Raising a lower bound with dressed operators: the π and unpaired electrons of the methyleneamidogen radical with its C–N bond stretched to 1.60 Å

The methyleneamidogen radical (CH₂N, SMILES C=[N]), with its C–N bond stretched from 1.21 to 1.60 Å. It lies in the yz plane. We keep 3 electrons in 3 localized ROHF/6-31G orbitals of the doublet, and freeze the other 12. Filled in the mean field: 1 = πx(C–N). Half filled: 2 = py(N). Empty: 3 = πx*(C–N).

Let a_p and b_p remove an up and a down electron from orbital p, and E_pq = a_p†a_q + b_p†b_q. Then H = Σ h_pq E_pq + ½ Σ (pq|rs) (E_pq E_rs − δ_qr E_ps) is defined by these rounded integrals, with h_pq = h_qp and (pq|rs) = (qp|rs) = (rs|pq). Any others are set to zero. That can drop small repulsion integrals, apart from their mean field, which we add to h. With that and the rounding, this H is only a model of the active space. Energies are in millihartree.
h11 = −1302, h22 = −1428, h33 = −1083, h13 = 214
(11|11) = 456, (11|22) = 472, (11|33) = 457, (22|22) = 686, (22|33) = 439, (33|33) = 500
(12|12) = 20, (13|13) = 164, (23|23) = 15
(11|13) = −60, (22|13) = −163, (33|13) = 2
(12|23) = −17

E₀ is the lowest energy of this finite-basis H for 3 electrons with total spin 1/2. ⟨H⟩ is linear in the moments γ_pq = ⟨E_pq⟩ and Γ(pq|rs) = ⟨E_pq E_rs⟩ − δ_qr γ_ps, the spin-free one- and two-electron reduced density matrices (RDMs). As H is real, we can take the state to be real, with γ_pq = γ_qp and Γ(pq|rs) = Γ(rs|pq) = Γ(qp|sr). Minimizing ⟨H⟩ over all values of the moments that meet a chosen set of necessary conditions is a semidefinite program, and gives a lower bound (the variational 2-RDM method, or bootstrap).

Our operators are the excitations E_pq, the triplet excitations M_pq = √6 b_p†a_q, the singlet pairs S_pq = b_q a_p + b_p a_q, the triplet pairs T_pq = √6 a_q a_p, the hole pairs S† and T†, and c_p = √2 a_p and c†. The square roots only clear fractions. Averaging a state over all directions of its spin leaves γ and Γ unchanged, so we always do so, for trial states too. Then γ and Γ determine the averages of our operators' products. Normal ordering gives
⟨E_pq†E_rs⟩ = δ_pr γ_qs + Γ(qp|rs)
⟨M_pq†M_rs⟩ = 3δ_pr γ_qs − Γ(qp|rs) − 2Γ(qs|rp)
⟨S_pq†S_rs⟩ = Γ(pr|qs) + Γ(ps|qr)
For holes, add 2δ_pq w_rs + 2δ_rs w_pq − δ_ps w_rq − δ_rq w_ps to each Γ(pq|rs), where w = δ − γ.

The N-representability conditions that we impose are:
- Sum rules, two for the number of electrons and one for the total spin: Σ γ_pp = 3, Σ_r Γ(pq|rr) = 2γ_pq and Σ Γ(pq|qp) = 0.
- Box bounds: 0 ≤ γ_pp ≤ 2, 0 ≤ Γ(pp|qq) ≤ 4, and any other γ is within ±1 and Γ within ±2.
- ⟨A†A⟩ ≥ 0 for each single operator A above.
- The square O†O has ⟨O†O⟩ ≥ 0 for every real combination O of the operators in a chosen basis, so that their moment matrix ⟨A†B⟩ is positive semidefinite. It has a block for each type of operator, and the constant 1 counts as type E. Complete blocks give the P (S, T), Q (S†, T†) and G (E, M) conditions.

This H is small enough to diagonalize, so we do that first. To make a trial state, we take the main kets of the exact lowest state, and optimize and round their amplitudes. This trial state, which we don't normalize, gives an upper bound. In its kets, pq creates the singlet pair a_p†b_q† + a_q†b_p†, pp creates a_p†b_p†, and a lone p creates a_p†.
ψ = 20|11 2⟩ − 7|33 2⟩ − 3|23 1⟩
Its energy is U ≈ −2715.651, and its correlation energy, counted from its first ket, is 64. The orbitals hold 1.75, 1.00 and 0.25 electrons. By the gap we mean U minus the lower bound, and by a gain or loss a rise or fall of the lower bound. We also solve with complete blocks beforehand, and use that bound and E₀ to judge our progress and decide when to stop.

We start with these operators in the basis:
Complete blocks: S, T
The bound is then −2777.8.

The solver's cost grows with the size of the moment matrix, so here we add dressed operators: fixed combinations of up to 8 terms, each of which takes only one row. To find candidates, we take the matrix that each block would have if it were complete, as 1 − θ times its value at the minimizer plus θ times its value in ψ. We search it for small submatrices with a negative eigenvalue, and round the lowest eigenvectors of the most promising. There are three ways to use each: imposing only its own square, adding it to the basis as one operator, so that it can mix with the others in its block, and adding each of its terms separately. Each way includes the one before. At each step we try each candidate as one operator, and keep the one that gains most. Afterwards we compare the three ways for the winner and a random sample of the others. Choices are made before rounding, and ties or very near ties are broken arbitrarily. Gains, losses and computed bounds follow from the rounded gaps, so a very small gain or loss shows as zero. Moments, matrix entries, weights and other diagnostics are each rounded from unrounded values, so they can disagree in the last digits, or show as zero when small. Numbers are computed in floating point unless they are called proved. Proved bounds are rounded outwards, and the windows between them come from the printed numbers, as do percentages. By the minimizer we mean the optimal moments, taken near their analytic centre if they aren't unique.

The dual solution is a certificate: it writes ⟨H⟩ as the bound plus nonnegative terms, such as weighted squares. A term's slack is its value in ψ, so the slacks add up to the gap and show where the bound, or ψ, falls short. In a tight certificate, an operator's square can therefore have a large weight only if the operator nearly annihilates ψ. A certificate's split into squares isn't unique, so squares that we quote in different places can come from different splits.

Step 1. The gap is 62.1. We try 11 candidates, and show 6.
The minimizer has Γ(13|22) = 0.76 (0.08 in ψ; coefficient −326 in ⟨H⟩, counting every term with this moment). For A = E22, B = E13 and C = E11,
⟨A†A⟩ = γ22 + Γ(22|22) = 1.01
⟨A†B⟩ = Γ(13|22) = 0.76, ⟨B†B⟩ = γ33 + Γ(13|31) = 0.37
⟨A†C⟩ = Γ(11|22) = 1.63, ⟨B†C⟩ = γ13 + Γ(11|13) = 0.40, ⟨C†C⟩ = γ11 + Γ(11|11) = 3.26
So O = A − 0.9B − 0.4C has ⟨O†O⟩ = −0.55, against 0.34 in ψ.
θ | O | ⟨O†O⟩ | in ψ | gain from its square | as one operator | as separate terms
0 | E13 − 0.7 E22 + 0.6 E31 | −1.2 | 0.44 | 27.3 | 27.3 | 43.6
0.7 | E13 − 0.4 E22 + 0.4 E31 | −0.68 | 0.093 | 38.8 | 38.8 | 43.6
0 | E22 − 0.9 E13 − 0.4 E11 | −0.55 | 0.34 | 19.9 | 19.9 | 21.9
0 | M11 − 0.6 M13 | −0.93 | 0.52 | 4.9 | 4.9 | 5.1
0.7 | M11 − M13 + 0.5 M31 − 0.5 M33 | −2.8 | 0.16 | 24.0 | 24.0 | 29.6
0.7 | S13† + 0.9 S11† + 0.4 S33† | −1.9 | <0.01 | 51.4 | 51.4 | 51.8
We keep S13† + 0.9 S11† + 0.4 S33†. To see why S11† and S33† go together, note that S11†|33 2⟩ = S33†|11 2⟩. These kets have amplitudes −7 and 20 in ψ, so they cancel in S11† + 0.35 S33†. Its square averages to 0 in ψ, against 0.42 for S11† alone.

Step 2. The gap is 10.68. We try 10 candidates, and show 5.
Slack in each block or other part of the certificate, leaving out any that rounds to zero: single operators 4.6, S 6.1.
Terms with most slack, taking at most one from each block: the square of S23 − 0.59 S12 with weight 29 has 3.7; the square of E12 with weight 21 has 2.6; the square of M33 with weight 13 has 1.6.
The minimizer has Γ(12|12) = −0.22 (0.00 in ψ; coefficient 20 in ⟨H⟩), γ11 = 1.75, γ22 = 1.01, γ33 = 0.24, Γ(11|11) = 1.70, Γ(13|13) = −0.64, Γ(22|22) = 0.03, Γ(23|23) = 0.08 and Γ(33|33) = 0.24. For O = S11† + S22† + 0.3 S33†,
⟨O†O⟩ = [4 − 4γ11 + 2Γ(11|11)] + [4 − 4γ22 + 2Γ(22|22)] + 0.09[4 − 4γ33 + 2Γ(33|33)] + 4Γ(12|12) + 1.2Γ(13|13) + 1.2Γ(23|23) = 0.40 + 0.02 + 0.32 − 0.88 − 0.77 + 0.10 = −0.81, against 0.009 in ψ.
θ | O | ⟨O†O⟩ | in ψ | gain from its square | as one operator | as separate terms
0 | E12 − 0.3 E32 + 0.2 E21 | −0.21 | 0.11 | 3.58 | 3.58 | 3.74
0.7 | E13 + 0.35 E31 − 0.14 E11 + 0.14 E22 | −0.0086 | 0.00010 | 0.12 | 0.12 | 0.23
0 | M13 + 0.5 M33 − 0.3 M31 + 0.2 M22 | −0.15 | 0.075 | 2.19 | 2.19 | 3.82
0.7 | M13 − 0.33 M31 + 0.14 M22 | −0.10 | 0.027 | 2.31 | 2.31 | 2.54
0 | S11† + S22† + 0.3 S33† | −0.81 | 0.009 | 1.38 | 1.46 | 1.59
We keep E12 − 0.3 E32 + 0.2 E21.

Step 3. The gap is 7.10. We try 9 candidates, and show 6.
The minimizer has Γ(33|33) = 0.26 (0.21 in ψ). For A = M33 and B = M31,
⟨A†A⟩ = 3γ33 − 3Γ(33|33) = 0
⟨A†B⟩ = 3γ13 − 3Γ(13|33) = 0.33, ⟨B†B⟩ = 3γ11 − 2Γ(11|33) − Γ(13|31) = 5.19
So O = A − 0.06B has ⟨O†O⟩ = −0.021, against 0.088 in ψ.
θ | O | ⟨O†O⟩ | in ψ | gain from its square | as one operator | as separate terms
0 | E12 − 0.5 E23 + 0.3 E21 − 0.3 E32 | −0.028 | 0.11 | 0.66 | 0.76 | 0.80
0.7 | E13 + 0.5 E22 + 0.36 E31 − 0.32 E11 − 0.2 E33 | −0.011 | 0.0005 | 0.10 | 0.10 | 0.19
0.7 | E13 + 0.36 E31 + 0.16 E22 − 0.15 E11 | −0.0070 | 0.00029 | 0.12 | 0.12 | 0.17
0 | M13 − 0.4 M31 + 0.1 M22 | −0.070 | 0.047 | 0.87 | 0.87 | 1.21
0.7 | M13 − 0.35 M31 + 0.13 M22 + 0.1 M33 | −0.073 | 0.026 | 1.18 | 1.18 | 1.31
0 | M33 − 0.06 M31 | −0.021 | 0.088 | 0.17 | 0.17 | 0.17
We keep M13 − 0.35 M31 + 0.13 M22 + 0.1 M33. Note that M13|33 2⟩ = −M31|11 2⟩. These kets have amplitudes −7 and 20 in ψ, so they cancel in M13 − 0.35 M31. Its square averages to 0.065 in ψ, against 0.69 for M13 alone.

Step 4. The gap is 5.92. We try 7 candidates, and show 4.
Slack by part: single operators 0.7, E 1.9, M 0.6, S 2.7.
Terms with most slack: the square of E12 − 0.3 E32 + 0.2 E21 with weight 17 has 1.9; the square of S23 − 0.49 S12 with weight 16 has 1.6; the square of M11 with weight 6.5 has 0.8.
The minimizer has γ11 = 1.70 (1.75 in ψ) and Γ(13|13) = −0.67 (−0.60 in ψ; coefficient 164 in ⟨H⟩). For A = M11, B = M13, C = M31 and D = M22,
⟨A†A⟩ = 3γ11 − 3Γ(11|11) = 0
⟨A†B⟩ = 3γ13 − 3Γ(11|13) = −0.094, ⟨B†B⟩ = 3γ33 − 2Γ(11|33) − Γ(13|31) = 0.86
⟨A†C⟩ = −3Γ(11|13) = −0.321, ⟨B†C⟩ = −3Γ(13|13) = 2.01, ⟨C†C⟩ = 3γ11 − 2Γ(11|33) − Γ(13|31) = 5.07
⟨A†D⟩ = −Γ(11|22) − 2Γ(12|21) = 0.06, ⟨B†D⟩ = −2Γ(12|23) − Γ(13|22) = −0.72, ⟨C†D⟩ = −2Γ(12|23) − Γ(13|22) = −0.72, ⟨D†D⟩ = 3γ22 − 3Γ(22|22) = 2.98
So O = A − 0.7B + 0.3C − 0.1D has ⟨O†O⟩ = −0.067, against 0.11 in ψ.
θ | O | ⟨O†O⟩ | in ψ | gain from its square | as one operator | as separate terms
0 | E12 − E23 + 0.6 E21 − 0.3 E32 | −0.083 | 0.21 | 0.82 | 0.82 | 0.89
0.7 | E22 − 0.9 E13 − 0.6 E33 − 0.43 E11 − 0.34 E31 | −0.021 | 0.0016 | 0.34 | 0.34 | 0.73
0 | M11 − 0.7 M13 + 0.3 M31 − 0.1 M22 | −0.067 | 0.11 | 0.31 | 0.61 | 0.81
0 | M11 − 0.3 M13 + 0.2 M31 | −0.033 | 0.10 | 0.16 | 0.57 | 0.77
We keep E12 − E23 + 0.6 E21 − 0.3 E32. Note that E23|23 1⟩ = −2 E21|11 2⟩. These kets have amplitudes −3 and 20 in ψ, so they cancel in E23 − 0.3 E21. Its square averages to 0.080 in ψ, against 0.18 for E23 alone.

Step 5. The gap is 5.10. We try 9 candidates, and show 6.
The minimizer has Γ(12|23) = 0.328 (0.22 in ψ; coefficient −34 in ⟨H⟩), γ22 = 1.000, Γ(12|21) = −0.891 and Γ(23|32) = −0.098. For O = E12 − 0.4 E32,
⟨O†O⟩ = [γ22 + Γ(12|21)] + 0.16[γ22 + Γ(23|32)] − 0.8Γ(12|23) = 0.1090 + 0.1443 − 0.2624 = −0.0091, against 0.10 in ψ.
θ | O | ⟨O†O⟩ | in ψ | gain from its square | as one operator | as separate terms
0 | E22 − 0.8 E13 − 0.6 E33 − 0.4 E11 − 0.36 E31 | −0.028 | 0.017 | 0.27 | 0.27 | 0.81
0 | E12 − 0.4 E32 | −0.0091 | 0.10 | 0.01 | 0.07 | 0.07
0 | M11 − 0.3 M13 + 0.2 M31 | −0.043 | 0.10 | 0.20 | 0.58 | 0.75
0 | M11 − 0.7 M13 + 0.4 M31 − 0.1 M22 | −0.081 | 0.16 | 0.15 | 0.55 | 0.78
0 | M11 + 0.1 M31 | −0.027 | 0.091 | 0.12 | 0.66 | 0.66
0.7 | S13† + 0.3 S11† + 0.2 S33† | −0.016 | 0.0014 | 0.44 | 0.69 | 0.81
We keep S13† + 0.3 S11† + 0.2 S33†.

With 5 dressed operators, the bound is −2720.06 and the gap is 4.41. We stop here, because the gap meets our target of 4.43. We did try 8 more candidates, which would have gained up to 0.15, but we leave them out. The operators' squares alone would leave a gap of 4.66, and their separate terms (11 operators) would leave 4.13.
For comparison, a greedy search with up to 5 plain operators picks these, with the gap after each: S11†, S13† and S33† → 10.34; S12† and S23† → 7.41.

Completing every block, which gives all of P, Q and G, would leave a gap of 3.70. Adding the T1 and T2 conditions as well, ⟨O†O + OO†⟩ ≥ 0 for every cubic O, would leave 0.581.

The sum-of-squares certificate for the conditions that we chose, rounded to rational numbers and verified in exact arithmetic, proves E₀ ≥ −2720.06. These are some of its main squares:
weight | operator | slack
143 | S13 + 0.48 S33 + 0.13 S11 + … | 0.77
59 | S13† + 0.53 S11† + 0.28 S33† | 0.05
37 | M13 − 0.35 M31 + 0.13 M22 + 0.1 M33 | 0.96
17 | S22 + 0.16 S33 + 0.1 S11 | 0.10
12 | E23 − 0.99 E12 − 0.6 E21 + 0.3 E32 | 2.52
10 | S33 + 0.34 S11 | 0.002
Note that S13|23 1⟩ = −0.5 S33|33 2⟩. These kets have amplitudes −3 and −7 in ψ, so they cancel in S13 + 0.21 S33. Its square averages to 0.00001 in ψ, against 0.019 for S13 alone.

With the trial state, we have proved −2720.06 ≤ E₀ ≤ −2715.65, a window of 4.41, or 6.9% of ψ's correlation energy. Our earlier diagonalization gave E₀ ≈ −2716.23, so the lower bound is off by 3.83 and the upper by 0.58.